Two qubits with antisymmetric exchange, and two modes with longitudinal and transverse coupling

With Pauli matrices X, Y, Z and untruncated oscillators a and b, in units of a's quantum,
H = X₁Z₂ − Z₁X₂ + a†a + b†b + 0.3Z₂(a + a†) + 0.4(X₁ − X₂)(b + b†).
Bound the ground energy E from below, by sums of squares and by constraints on the ground state's moments.

Bounds are rounded outwards (lower ones down, upper ones up). Gaps and percentages come from the printed numbers, unless stated otherwise.

H is real and commutes with Y₁Y₂(−1)^(a†a + b†b). A Ritz state with up to 8 quanta gives E ≤ −2.15587347, which is S ≈ 0.156 below the uncoupled level at −2.000. Dropping the squares A†A with A = 0.3Z₂ + a and A†A with A = 0.4(X₁ − X₂) + b leaves −0.41 + 0.32X₁X₂ + X₁Z₂ − Z₁X₂, so E ≥ −2.4355, a gap of 1.8 S.

Any other squares A†A may be dropped too, if what remains acts on the qubits alone. Letting A combine a, a†, b, b† and qubit operators of the same symmetry gives −2.1665, closing 96% of that gap. Further terms in A, the best pair first, with the runners-up in brackets:
Y₁Y₂b and Y₁Y₂b†: −2.1583, 99% closed (in their place, the pair with X₁X₂b would reach about −2.1596 and that with Z₁X₂b −2.1601).
iY₁a and iY₁a†: −2.1573, 99% closed (in their place, the pair with iY₂b would reach about −2.1573 and that with iY₂a −2.1574).

Pruned and rounded, such a certificate is H = R + Σ Qᵢⱼvᵢ†vⱼ, with Q positive semidefinite and given by its lower triangle:
v = (Z₁, Z₂, iY₁Z₂, iZ₁Y₂, a, a†, b, Y₁Y₂b, Y₁Y₂b†),
Q = [0.472; 0, 0.496; 0.5, −0.013, 0.553; 0.011, −0.5, 0, 0.544; 0.004, 0.207, −0.011, −0.094, 0.979; −0.004, 0.093, −0.011, −0.094, 0, 0.021; 0, 0, 0, 0, 0, 0, 0.001; 0.132, 0.129, 0.275, −0.278, −0.028, −0.002, 0, 0.918; 0.132, 0.129, 0.125, −0.122, 0.002, 0.028, 0, 0, 0.081].
Expanding reproduces H's terms with oscillators, for example:
Z₂a: 0.207 + 0.093 = 0.3
X₁b: 0.278 + 0.122 = 0.4
X₂b: −0.275 − 0.125 = −0.4
a†a: 0.979 + 0.021 = 1
b†b: 0.001 + 0.918 + 0.081 = 1
Z₁a: 0.004 − 0.004 = 0
iY₁Z₂a: 0.011 − 0.011 = 0
iZ₁Y₂a: 0.094 − 0.094 = 0
iX₁Y₂b: −0.132 + 0.132 = 0
iY₁X₂b: −0.129 + 0.129 = 0
What remains is R = −2.167, so E ≥ −2.167. This short version closes 96% of the first gap.

Allowing every A that is linear in the oscillators is the same as minimizing ⟨H⟩ over moments of degree 2 with all ⟨A†A⟩ ≥ 0, and gives −2.155967. An eigenstate also has ⟨[H, O]⟩ = 0, which that optimum violates. Of the most violated cases, these four gain most, with shares from unrounded bounds:
[H, Z₂a] = −0.3 − Z₂a + 2iZ₁Y₂a + 0.8i(Y₂ab + Y₂b†a) has the mean 0.0025. Imposed alone, it closes 2.1% of what is left.
[H, iX₁Y₂a] = 0.3X₁X₂ + 2X₂a − iX₁Y₂a + 0.6(X₁X₂a² + X₁X₂a†a) + 0.8(X₁Z₂ab + X₁Z₂b†a) has the mean 0.0027. Imposed alone, it closes 2.0% of what is left.
[H, Z₁a] = −0.3Z₁Z₂ − Z₁a − 2iY₁Z₂a − 0.8i(Y₁ab + Y₁b†a) has the mean 0.0023. Imposed alone, it closes 1.8% of what is left.
[H, iY₁X₂a] = −0.3Y₁Y₂ − 2X₁a − iY₁X₂a − 0.6(Y₁Y₂a² + Y₁Y₂a†a) − 0.8(Z₁X₂ab + Z₁X₂b†a) has the mean 0.0021. Imposed alone, it closes 1.2% of what is left.
A ground state has ⟨O†[H, O]⟩ ≥ 0 as well, since O cannot lower its energy. The cases that limit the fourth moments are
O = a²: ⟨0.6Z₂a†²a + 2a†²a²⟩ ≤ 0.
O = ab: ⟨0.4(X₁a†b†a − X₂a†b†a) + 0.3Z₂a†b†b + 2a†b†ab⟩ ≤ 0.
O = b²: ⟨0.8(X₁b†²b − X₂b†²b) + 2b†²b²⟩ ≤ 0.

In the table O runs over the products whose commutator fits the degree, and ⟨Oᵢ†[H, Oⱼ]⟩ is a positive matrix.
constraints | moments | lower bound | gap/S | time
degree 2: squares | 65 | −2.155967 | 6.0e-4 | 20 ms
and [H, O] | 65 | −2.155913 | 2.5e-4 | 20 ms
and O†[H, O] | 65 | −2.155913 | 2.5e-4 | 50 ms
degree 4: squares alone | 291 | −2.155967 | 6.0e-4 | 0.2 s
and O†[H, O] for O = a², ab, b² | 291 | −2.1558747 | 7.9e-6 | 0.2 s
and [H, O] | 291 | −2.15587405 | 3.7e-6 | 0.3 s
and O†[H, O] | 291 | −2.15587348* | 6.4e-8 | 0.6 s
*Proved, but the solver was too inaccurate to tell whether these constraints give more.
Squares of degree 4 alone gain nothing, as their quartic terms cannot cancel. The solver's residuals are bounded with the ground state's ‖aᵏψ‖ ≤ 0.3ᵏ and ‖bᵏψ‖ ≤ 0.8ᵏ, which follow from taking those powers for O. Maximizing ⟨H⟩ under the last row's constraints gives E ≤ −2.1558734 with no trial state.

With ⟨H⟩ held below the Ritz bound, the sixth row encloses these moments of the equal mixture of ground states:
moment | first row's optimum (uncertified) | proved
⟨X₁Z₂⟩ | −0.952 | [−0.9518, −0.9517]
⟨Z₁X₂⟩ | 0.928 | [0.9285, 0.9286]
⟨Z₂a⟩ | −0.109 | [−0.1084, −0.1083]
⟨X₁b⟩ | −0.188 | [−0.1880, −0.1879]
⟨X₂b⟩ | 0.179 | [0.1784, 0.1785]
⟨a²⟩ | 0.033 | [0.0325, 0.0326]
⟨a†a⟩ | 0.014 | [0.0134, 0.0135]
⟨b†b⟩ | 0.069 | [0.0691, 0.0692]